SU(4) electrons at fillings 1/3, 3/5 and 5/3 of the n = 1 Landau level, near a stronger dielectric

Electrons with four degenerate flavours on the infinite plane are confined to the n = 1 Landau level, with ν particles per flux quantum. Lengths are in magnetic lengths ℓ, and energies in e²/ℓ. A half-space with 9 times the host's permittivity begins at distance 1, which gives each unit charge an image −0.8. The pair potential is v(r) = 1/r − 0.8/√(r² + 4), with transform v̂(k) = 2π(1 − 0.8 exp(−2k))/k. The level's form factor is F = 1 − (1/2)x, with x = k². We bound ε, the least interaction energy per particle less the uniform mean field, over all flavour states, in this projected model.

Bounds are rounded outwards: lower ones and their terms down, and upper ones (the trial states' energies) up. Gaps and percentages come from the printed numbers.

The guiding centres Rⱼ have a structure factor s = ⟨|Σⱼ exp(ik·Rⱼ)|²⟩/N ≥ 0, averaged over angles and without the mean density's peak. Write x = k² and [f] = ∫s f exp(−x/2) dx. A particle has on average aₘ = 2ν − 2(−1)ᵐ + [Lₘ] ≥ 0 partners of relative angular momentum m, with Laguerre's Lₘ(x). Swapping a pair's flavours gives −(−1)ᵐ, so the SU(4) generators' structure factor, also nonnegative, has moments [Lₘ]′ = 15/2 − (5/4)aₘ for even m and −15/2 + (3/4)aₘ for odd m. With U = (1 − (1/2)x)² v̂/(4π), ε = ε₀ + [U]/2, where ε₀ = −½∫U exp(−x/2) dx = −0.33230, rounded down. Since s ≥ 0, any W ≤ U has [W] ≤ [U], and any Y ≥ 0 has [Y] ≥ 0. A certificate is a W whose moment the constraints bound from below. Interval arithmetic proves each inequality for all x > 0.

ν = 1/3.
W = 0.099L₀ + 0.0964L₂ + 0.0126L₃ = 0.208 − 0.2306x + 0.1342x²/2 − 0.0126x³/6 ≤ U

x | 0.5 | 1 | 2.3 | 4 | 8.8 | 15
U | 0.3204 | 0.1115 | 0.0071 | 0.2463 | 1.944 | 5.453
W | 0.1092 | 0.0424 | 0.0070 | 0.2248 | 1.944 | 4.759

So [W] = 0.3656 − 0.416ν + 0.099a₀ + 0.0964a₂ + 0.0126a₃, and ε ≥ −0.33230 + 0.11346 = −0.21884.

ν = 3/5.
W = 0.093L₀ + 0.091L₂ + 0.009L₃ = 0.193 − 0.209x + 0.118x²/2 − 0.009x³/6 ≤ U

x | 0.5 | 1 | 2.1 | 4 | 7 | 11.4 | 15
U | 0.3204 | 0.1115 | 0.0008 | 0.2463 | 1.176 | 3.268 | 5.453
W | 0.1031 | 0.0415 | 0.0004 | 0.2050 | 1.107 | 3.256 | 5.271

So [W] = 0.35 − 0.386ν + 0.093a₀ + 0.091a₂ + 0.009a₃, and ε ≥ −0.33230 + 0.05920 = −0.27310.

ν = 5/3. No short certificate was found that gains much.

Upper bounds come from Hartree–Fock states with full flavours and one partly filled. Uniform occupation f of a flavour gives its particles fε₀.

State | ν = 1/3 | ν = 3/5 | ν = 5/3
uniform occupation | −0.1107 | −0.1993 | −0.2879
stripes | −0.1812 (period 4.9) | −0.2429 (period 5) | −0.3020 (period 4.9)
triangular Wigner crystal | −0.1872 | −0.2422 (of holes) | −0.3032 (of holes)
triangular crystal of 2-particle bubbles | −0.1844 | −0.2459 (of holes) | −0.3027 (of holes)
triangular crystal of 3-particle bubbles | −0.1596 | −0.2362 (of holes) | −0.2977 (of holes)

Optimized lower bounds follow, first from the pair constraints up to a given m, and last with one group of them left out.

Constraints | ν = 1/3 | ν = 3/5 | ν = 5/3 | Time
s ≥ 0 alone | −0.3323 | −0.3323 | −0.3323 | –
m ≤ 1 | −0.3323 | −0.3323 | −0.3323 | 0.04 s
m ≤ 3 | −0.2188 | −0.2728 | −0.3323 | 0.07 s
m ≤ 5 | −0.2183 | −0.2728 | −0.3323 | 0.08 s
m ≤ 7 | −0.2180 | −0.2727 | −0.3323 | 0.1 s
m ≤ 11 | −0.2177 | −0.2727 | −0.3323 | 0.2 s
m ≤ 15 | −0.2177 | −0.2726 | −0.3323 | 0.2 s
m ≤ 19 | −0.2177 | −0.2726 | −0.3323 | 0.2 s
m ≤ 18 without aₘ ≥ 0 | −0.3323 | −0.3323 | −0.3323 | –
m ≤ 19 without the flavour channel | −0.2177 | −0.2726 | −0.3323 | –

With gaps relative to the best trial energy:
At ν = 1/3, −0.2177 ≤ ε ≤ −0.1872 (16%); at maximal polarization, the pair constraints of the one partly filled flavour give ε ≥ −0.2173.
At ν = 3/5, −0.2726 ≤ ε ≤ −0.2459 (11%); at maximal polarization, the pair constraints of the one partly filled flavour give ε ≥ −0.2653.
At ν = 5/3, −0.3323 ≤ ε ≤ −0.3032 (9.6%); at maximal polarization, the pair constraints of the one partly filled flavour give ε ≥ −0.3093.

The first amplitudes at the relaxations' optima are uncertified, and 0 means under 0.0005. They're left out for ν = 5/3.

m | 0 | 1 | 2 | 3 | 4 | 5 | 6 | 7
pseudopotential Vₘ | 0.351 | 0.186 | 0.242 | 0.126 | 0.0899 | 0.0715 | 0.0603 | 0.0527
ν = 1/3: aₘ with pair constraints | 0 | 0.08 | 0 | 0 | 0 | 5.29 | 0.80 | 0
in the best trial state | 0 | 0.28 | 0 | 1.40 | 0 | 2.08 | 0 | 1.52
ν = 3/5: aₘ with pair constraints | 0 | 1.96 | 0 | 0 | 1.98 | 4.20 | 0 | 0
in the best trial state | 0 | 2.09 | 0 | 1.91 | 0 | 2.45 | 0 | 2.71